Mean-field theory and entanglement in the XY model in a field on an open chain of four sites

Each site has a spin ½ with Pauli matrices X, Y, Z, and a string is a product of these. Is the lowest energy of a product of single-site states also a lower bound on the lowest eigenvalue E₀?
  (a) H = −3X₁X₂ − 2X₂X₃ − 3X₃X₄ + 3Y₁Y₂ + Y₂Y₃ + 3Y₃Y₄ − Z₁ − 2Z₂ − 2Z₃ − Z₄
  (b) H = −X₁X₂ − 3X₂X₃ − X₃X₄ + 2Y₁Y₂ − 3Y₂Y₃ + 2Y₃Y₄ − X₁ − 3X₂ − 3X₃ − X₄

Bounds are rounded outwards (lower ones down, upper ones up). Percentages come from the rounded numbers as printed.

(a) Such a product, with Bloch vectors (xᵢ, yᵢ, zᵢ), has the energy E = −3x₁x₂ − 2x₂x₃ − 3x₃x₄ + 3y₁y₂ + y₂y₃ + 3y₃y₄ − z₁ − 2z₂ − 2z₃ − z₄. Each vector has length at most 1, so with one Lagrange multiplier for each site,
  L = 3(x₁² + y₁² + z₁²) + 6(x₂² + y₂² + z₂²) + 6(x₃² + y₃² + z₃²) + 3(x₄² + y₄² + z₄²) ≤ 18,
and completing the squares gives
  2E + L + 2 = 3(x₁ − x₂)² + 3(−x₃ + x₄)² + 3(y₁ + y₂)² + 3(y₃ + y₄)² + (1/3)(3x₂ − 2x₃)² + (5/3)x₃² + (1/3)(3y₂ + y₃)² + (8/3)y₃² + (1/3)(3z₁ − 1)² + (2/3)(3z₂ − 1)² + (2/3)(3z₃ − 1)² + (1/3)(3z₄ − 1)².
So every product of single-site states, and every mixture of them, has E ≥ −(18 + 2)/2 = −10.

Now allow entanglement, and start from the state with X₁X₂ = X₃X₄ = 1, Y₁Y₂ = Y₃Y₄ = −1. With c = cos θ and s = sin θ, U = exp(iθG/2) has U†PU = cP + i·sPG if P anticommutes with G. Apply U in turn for
  G = Y₃X₄, c₁ = 15/17, s₁ = 8/17
  G = Y₁X₂, c₂ = 15/17, s₂ = 8/17
  G = Y₁Z₂X₃, c₃ = 24/25, s₃ = −7/25
Only products of the fixed strings have nonzero means in the starting state, so ⟨X₁X₂⟩ = c₂ = 15/17, ⟨X₂X₃⟩ = −c₂s₃ = 21/85, ⟨X₃X₄⟩ = c₁ = 15/17, ⟨Y₁Y₂⟩ = −c₂c₃ = −72/85, ⟨Y₂Y₃⟩ = 0, ⟨Y₃Y₄⟩ = −c₁c₃ = −72/85, ⟨Z₁⟩ = s₂c₃ = 192/425, ⟨Z₂⟩ = s₂ = 8/17, ⟨Z₃⟩ = s₁c₃ = 192/425, ⟨Z₄⟩ = s₁ = 8/17. This gives ⟨H⟩ = −3·(15/17) − 2·(21/85) − 3·(15/17) + 3·(−72/85) + 3·(−72/85) − 192/425 − 2·(8/17) − 2·(192/425) − 8/17 = −5796/425 ≤ −13.6376. That is 36% deeper than the bound on products. So mean-field theory gives no lower bound, and every ground state is entangled.

On any set of mutually anticommuting strings P, Σ⟨P⟩² ≤ 1, because the operator Σ⟨P⟩P has the mean Σ⟨P⟩² and squares to that same number. These inequalities can be added with weights. The weighted sets
  1 × {X₁X₂, Z₁}
  2 × {X₂X₃, Y₁Y₂, Z₂}
  1 × {X₁X₂, Y₂Y₃, Z₂}
  1 × {X₃X₄, Y₂Y₃, Z₃}
  1 × {X₃X₄, Z₄}
  2 × {X₂X₃, Y₃Y₄, Z₃}
add up to 2⟨X₁X₂⟩² + 4⟨X₂X₃⟩² + 2⟨X₃X₄⟩² + 2⟨Y₁Y₂⟩² + 2⟨Y₂Y₃⟩² + 2⟨Y₃Y₄⟩² + ⟨Z₁⟩² + 3⟨Z₂⟩² + 3⟨Z₃⟩² + ⟨Z₄⟩² ≤ 8. By Cauchy–Schwarz, with each squared coupling divided by its coefficient in that sum,
  ⟨H⟩² ≤ 8·(9/2 + 4/4 + 9/2 + 9/2 + 1/2 + 9/2 + 1 + 4/3 + 4/3 + 1) = 580/3,
so all states have ⟨H⟩ ≥ −13.9045.

Hence −13.9045 ≤ E₀ ≤ −13.6376, a gap of 2.0% of the trial energy's depth below the spectrum's mean (at 0). Numerically (uncertified) E₀ ≈ −13.8047, so the upper bound has 63% of the slack.

(b) Here E = −x₁x₂ − 3x₂x₃ − x₃x₄ + 2y₁y₂ − 3y₂y₃ + 2y₃y₄ − x₁ − 3x₂ − 3x₃ − x₄. With
  L = 2(x₁² + y₁²) + 7(x₂² + y₂²) + 7(x₃² + y₃²) + 2(x₄² + y₄²) ≤ 18,
we have
  2E + L + 8 = 2(y₁ + y₂)² + 2(y₃ + y₄)² + (1/5)(5y₂ − 3y₃)² + (16/5)y₃² + (1/2)(2x₁ − x₂ − 1)² + (1/2)(−x₃ + 2x₄ − 1)² + (1/26)(13x₂ − 6x₃ − 7)² + (133/26)(x₃ − 1)².
So every product of single-site states has E ≥ −(18 + 8)/2 = −13.

Now allow entanglement, and start from the state with X₁ = X₂ = X₃ = X₄ = 1. Apply U in turn for
  G = Z₂Y₃, c₁ = 12/13, s₁ = −5/13
  G = Y₃Z₄, c₂ = 24/25, s₂ = 7/25
  G = Z₁Y₂, c₃ = 24/25, s₃ = 7/25
Then ⟨X₁X₂⟩ = ⟨X₃X₄⟩ = c₁ = 12/13, ⟨X₂X₃⟩ = c₂c₃ = 576/625, ⟨Y₁Y₂⟩ = −s₃ = −7/25, ⟨Y₂Y₃⟩ = −s₁ = 5/13, ⟨Y₃Y₄⟩ = −s₂ = −7/25, ⟨X₁⟩ = c₃ = 24/25, ⟨X₂⟩ = c₁c₃ = 288/325, ⟨X₃⟩ = c₁c₂ = 288/325, ⟨X₄⟩ = c₂ = 24/25. This gives ⟨H⟩ = −12/13 − 3·(576/625) − 12/13 + 2·(−7/25) − 3·(5/13) + 2·(−7/25) − 24/25 − 3·(288/325) − 3·(288/325) − 24/25 ≤ −14.1217. That is 8.6% deeper than the bound on products, so the ground state is entangled.

The weighted sets
  2 × {Y₁Y₂, X₁}
  5 × {Y₁Y₂, X₂}
  1 × {X₂X₃, Y₁Y₂}
  2 × {X₁X₂, Y₂Y₃}
  1 × {Y₂Y₃, X₂}
  6 × {Y₂Y₃, X₃}
  2 × {X₃X₄, Y₂Y₃}
  5 × {X₂X₃, Y₃Y₄}
  2 × {Y₃Y₄, X₄}
add up to 2⟨X₁X₂⟩² + 6⟨X₂X₃⟩² + 2⟨X₃X₄⟩² + 8⟨Y₁Y₂⟩² + 11⟨Y₂Y₃⟩² + 7⟨Y₃Y₄⟩² + 2⟨X₁⟩² + 6⟨X₂⟩² + 6⟨X₃⟩² + 2⟨X₄⟩² ≤ 26. By Cauchy–Schwarz,
  ⟨H⟩² ≤ 26·(1/2 + 9/6 + 1/2 + 4/8 + 9/11 + 4/7 + 1/2 + 9/6 + 9/6 + 1/2) = 16796/77,
so all states have ⟨H⟩ ≥ −14.7693.

Hence −14.7693 ≤ E₀ ≤ −14.1217, a gap of 4.6% of the trial energy's depth below the spectrum's mean (at 0). Numerically E₀ ≈ −14.1428, so the lower bound has 97% of the slack.